Bounds from closed walks for the Hubbard model on a chain with four-rings, hexagons and five sites per cell at n = 1

Spin-½ electrons move on an infinite one-dimensional lattice with sites A, B, C, D and E in each cell. Each cell's bonds, with the far end's cell offset in brackets, are of four types:
  α: A–B, with t = 1
  β: B–E, B–C(1), with t = 1
  γ: D–E, D–C(1), with t = 1
  δ: A–C, A–E(1), with t = 2
Coordination numbers are 3 for A, B, C and E, and 2 for D.

  H = −Σ_bonds t T_ij + Σ_sites U d_i,

with T_ij = Σ_σ (c†_iσ c_jσ + h.c.), n_i = n_i↑ + n_i↓ and d_i = n_i↑ n_i↓. Here U = 2. There is n = 1 electron per site, and e is the ground-state energy per site. What do closed walks prove about e and ⟨d⟩?

Bounds are rounded outwards (lower ones down, upper ones up). Gaps come from the printed bounds, as does the percentage after “at least”, which is rounded down.

The Langer–Mattis bound. The lattice is bipartite, so averaging over particle–hole conjugation makes every ⟨n_iσ⟩ = ½. Then b_iσ = (2n_i,−σ − 1)c_iσ has {b, b†} = 1 and ⟨{c, b†}⟩ = 0, so c and b obey Pauli's principle as two orbitals would. Since d = (c†b + b†c)/4 + n_σ/2, H is quadratic in them apart from U/4 per site, and a level ε of the hopping matrix gives the block [[ε, 0.25], [0.25, 0]] for each spin. Filling the negative levels gives
  e ≥ 0.5 − avg √(ε² + 0.25),
where avg is the mean over that matrix's spectrum. The Fermi sea in a staggered magnetic field ±Δ has ⟨d_i⟩ = ¼ − m_i², m_i being its staggered shift of ⟨n_i↑⟩. With |U|m² ≥ 2Δm − Δ²/|U|,
  e ≤ 0.5 + Δ²/2 − avg √(ε² + Δ²).

At wave number k the levels solve ε⁵ − 13ε³ + (8 cos k)ε² + (18 − 16 cos 2k)ε = 0. Let w count the walks of j steps to each site, weighted by the product of their t. Then Σw², averaged over the start, is M_2j = avg ε^2j.
  From A, by j:
    1: 2 on C, E(1); 1 on B. Σw² = 9.
    2: 9 on A; 2 on B(−1), D(−1), B(1), D(1); 1 on E, C(1). Σw² = 99.
    3: 22 on C, E(1); 11 on B; 4 on A(−1), E(−1), A(1), C(2); 2 on D. Σw² = 1157.
    4: 99 on A; 30 on B(−1), B(1); 26 on D(−1), D(1); 21 on E, C(1); 8 on A(−2), C(−1), A(2), E(2). Σw² = 14091.
    5: 254 on C, E(1); 141 on B; 88 on A(−1), A(1); 72 on E(−1), C(2); 42 on D; 16 on B(−2), C(−2), B(2), E(3); 8 on D(−2), D(2). Σw² = 177685.
  From B, by j:
    1: 1 on A, E, C(1). Σw² = 3.
    2: 3 on B; 2 on A(−1), C, D, A(1), E(1). Σw² = 29.
    3: 11 on A; 9 on E, C(1); 4 on B(−1), C(−1), B(1), E(2); 2 on D(−1), D(1). Σw² = 355.
    4: 30 on A(−1), A(1); 29 on B; 28 on C, E(1); 18 on D; 6 on E(−1), C(2); 4 on B(−2), D(−2), B(2), D(2). Σw² = 4669.
    5: 141 on A; 107 on E, C(1); 68 on C(−1), E(2); 64 on B(−1), B(1); 34 on D(−1), D(1); 16 on A(−2), A(2); 8 on E(−2), C(3). Σw² = 63171.
  From C (and likewise E), by j:
    1: 2 on A; 1 on B(−1), D(−1). Σw² = 6.
    2: 6 on C; 4 on E(1); 2 on E(−1), B; 1 on A(−1). Σw² = 61.
    3: 22 on A; 9 on B(−1); 8 on D(−1); 4 on A(−2), E, B(1), D(1); 2 on C(−1), C(1). Σw² = 701.
    4: 61 on C; 52 on E(1); 28 on B; 25 on E(−1); 21 on A(−1); 8 on C(−2), A(1), C(2); 6 on B(−2), D; 2 on D(−2). Σw² = 8543.
    5: 254 on A; 107 on B(−1); 86 on D(−1); 76 on E; 72 on A(−2); 68 on B(1); 60 on D(1); 50 on C(−1), C(1); 16 on A(2), E(2); 8 on B(−3), D(−3), E(−2). Σw² = 108249.
  From D, by j:
    1: 1 on E, C(1). Σw² = 2.
    2: 2 on A(−1), B, D, A(1). Σw² = 16.
    3: 8 on E, C(1); 4 on C(−1), E(2); 2 on B(−1), A, B(1). Σw² = 172.
    4: 26 on A(−1), A(1); 18 on B; 16 on D; 6 on C, E(1); 4 on B(−2), D(−2), B(2), D(2); 2 on E(−1), C(2). Σw² = 2076.
    5: 86 on E, C(1); 60 on C(−1), E(2); 42 on A; 34 on B(−1), B(1); 8 on A(−2), E(−2), D(−1), D(1), A(2), C(3). Σw² = 26452.
Carried on to j = 6, this gives M_2 = (9 + 3 + 2 × 6 + 2)/5 = 5.2, M_4 = (99 + 29 + 2 × 61 + 16)/5 = 53.2, M_6 = (1157 + 355 + 2 × 701 + 172)/5 = 617.2, M_8 = (14091 + 4669 + 2 × 8543 + 2076)/5 = 7584.4, M_10 = 96761.2 and M_12 = 1270118.8.

In x = ε², the square root has negative even derivatives and positive odd ones. So Gauss's quadrature overestimates its mean, and Radau's, with an extra node at x = 0, underestimates it.
  One Gauss node, at M_2: e ≥ 0.5 − √(5.2 + 0.25) ≥ −1.8346.
  One Radau node, at M_4/M_2 = 133/13 with weight M_2²/M_4 = 338/665, and Δ = 0.6: 0.5 + 0.18 − (327/665) × 0.6 − (338/665)√(133/13 + 0.36) gives e ≤ −1.2691.
More nodes are zeros of the orthogonal polynomials P_(j+1) = εP_j − a_j P_(j−1), with a_j = 5.2, 327/65, 3950/1417, 189306/43055, ≈4.3276, ≈4.2834. Numbers marked ≈ are rounded from exact fractions, which the later steps use. An equation with ≈ has rounded coefficients, and the nodes solve the exact one. Each sum is of weight × square root, and its bound is certified from unrounded values.
  Gauss, to M_6: 109x² − 1419x + 1580 = 0 at 1.22960 and 11.78875; 0.62398 × 1.21639 + 0.37602 × 3.46969 ≈ 2.06368, so e ≥ −1.5637.
  Radau, to M_8, Δ = 0.49: 395x² − 6879x + 23494 = 0 at 4.66486 and 12.75033; 0.37189 × 0.49000 + 0.34736 × 2.21471 + 0.28075 × 3.60422 ≈ 1.96341, so e ≤ −1.3433.
  Gauss, to M_10: 7281x³ − 158309x² + 843258x − 456736 = 0 at 0.60940, 7.61421 and 13.51915; 0.51138 × 0.92704 + 0.29084 × 2.80432 + 0.19778 × 3.71068 ≈ 2.02358, so e ≥ −1.5236.
  Radau, to M_12, Δ = 0.43: x³ − 26.026x² + 190.41x − 317.5 ≈ 0 at 2.35927, 9.49801 and 14.16892; 0.29841 × 0.43000 + 0.29119 × 1.59505 + 0.27872 × 3.11174 + 0.13168 × 3.78864 ≈ 1.95897, so e ≤ −1.3665.
Walks of 16 steps give −1.5046 ≤ e ≤ −1.3707, and of 24 steps give −1.4979 ≤ e ≤ −1.3742, and of 32 steps give −1.4967 ≤ e ≤ −1.3749, in <0.1 s. By Radau's rule the lower formula is at most −1.4962.

Anderson's bound instead spreads one cell of H − μN over equivalent terms of an operator h on the sites A0 B0 D0 E0 A1 C1 (I) and A0 B0 C0 B1 D1 E1 (II), numbered from 1, and takes its lowest level over all particle numbers. Sites are named by position, so B1 is site B of cell 1. The best weights, at μ = 1, round to
  h on I = −0.13 T_12 − 0.85 T_24 − 1.01 T_26 − 0.83 T_34 − 1.03 T_36 − 0.25 T_56 − 0.09 d_1 − 0.32 d_5 + 2.03 d_2 + 0.77 d_4 + 1.48 d_6 + 2 d_3 + 0.05 n_1 + 0.16 n_5 − 1.01 n_2 − 0.38 n_4 − 0.74 n_6 − n_3.
  h on II = −0.87 T_12 − 0.14 T_46 − 0.14 T_56 − 1.78 T_13 − 1.97 T_16 + 2.41 d_1 − 0.03 d_2 + 0.43 d_3 + 1.32 d_6 − 1.21 n_1 + 0.01 n_2 − 0.22 n_3 − 0.66 n_6.
With 0, 1, 2, … electrons the lowest levels are about 0.00, −2.69, −5.05, −5.61, −5.984, −5.983, −5.984, −5.973, −5.974, −5.59, −5.03, −2.67, 0.03 on I; 0.00, −3.65, −6.58, −6.87, −7.001, −7.006, −7.011, −7.011, −7.011, −6.89, −6.60, −3.67, −0.03 on II. The proved minima give e ≥ [−5.9845 − 7.0112 + 1 × 5]/5 ≥ −1.5992. A separate certificate, not shown, has less rounded coefficients, and its own minima over all particle numbers give −1.5969.
Below, U varies, and the best bounds' gap is relative to |upper bound|.
U | Langer–Mattis | cluster | upper bound | gap
0.5 | −1.7457 | −1.8903 | −1.7109 | 2.0%
1 | −1.6532 | −1.7871 | −1.5956 | 3.6%
2 | −1.4967 | −1.5969 | −1.3749 | 8.9%
4 | −1.2494 | −1.2789 | −1.0088 | 24%
8 | −0.9165 | −0.8469 | −0.6029 | 40%
The cluster is better at U = 8. At large U the two formulas tend to −10.4/|U| and −5.2/|U|.

At U = 2, a matrix-product state of bond dimension 100 improves the upper bound to −1.4134, so at least 31% of the gap between the two 32-step bounds lies on the upper side. Thus −1.4967 ≤ e ≤ −1.4134. The lower bound comes from walks of 32 steps, by a separate certificate that is not shown. Since e is concave in U with slope ⟨d⟩, the chord to U = 8 gives ⟨d⟩ ≥ (−0.8469 + 1.4134)/6 ≥ 0.094, and that to U = 0.5 gives ⟨d⟩ ≤ (−1.4134 + 1.7457)/1.5 ≤ 0.222. Uncertified, the lower formula's slope is 0.143, and the best trial state has 0.178.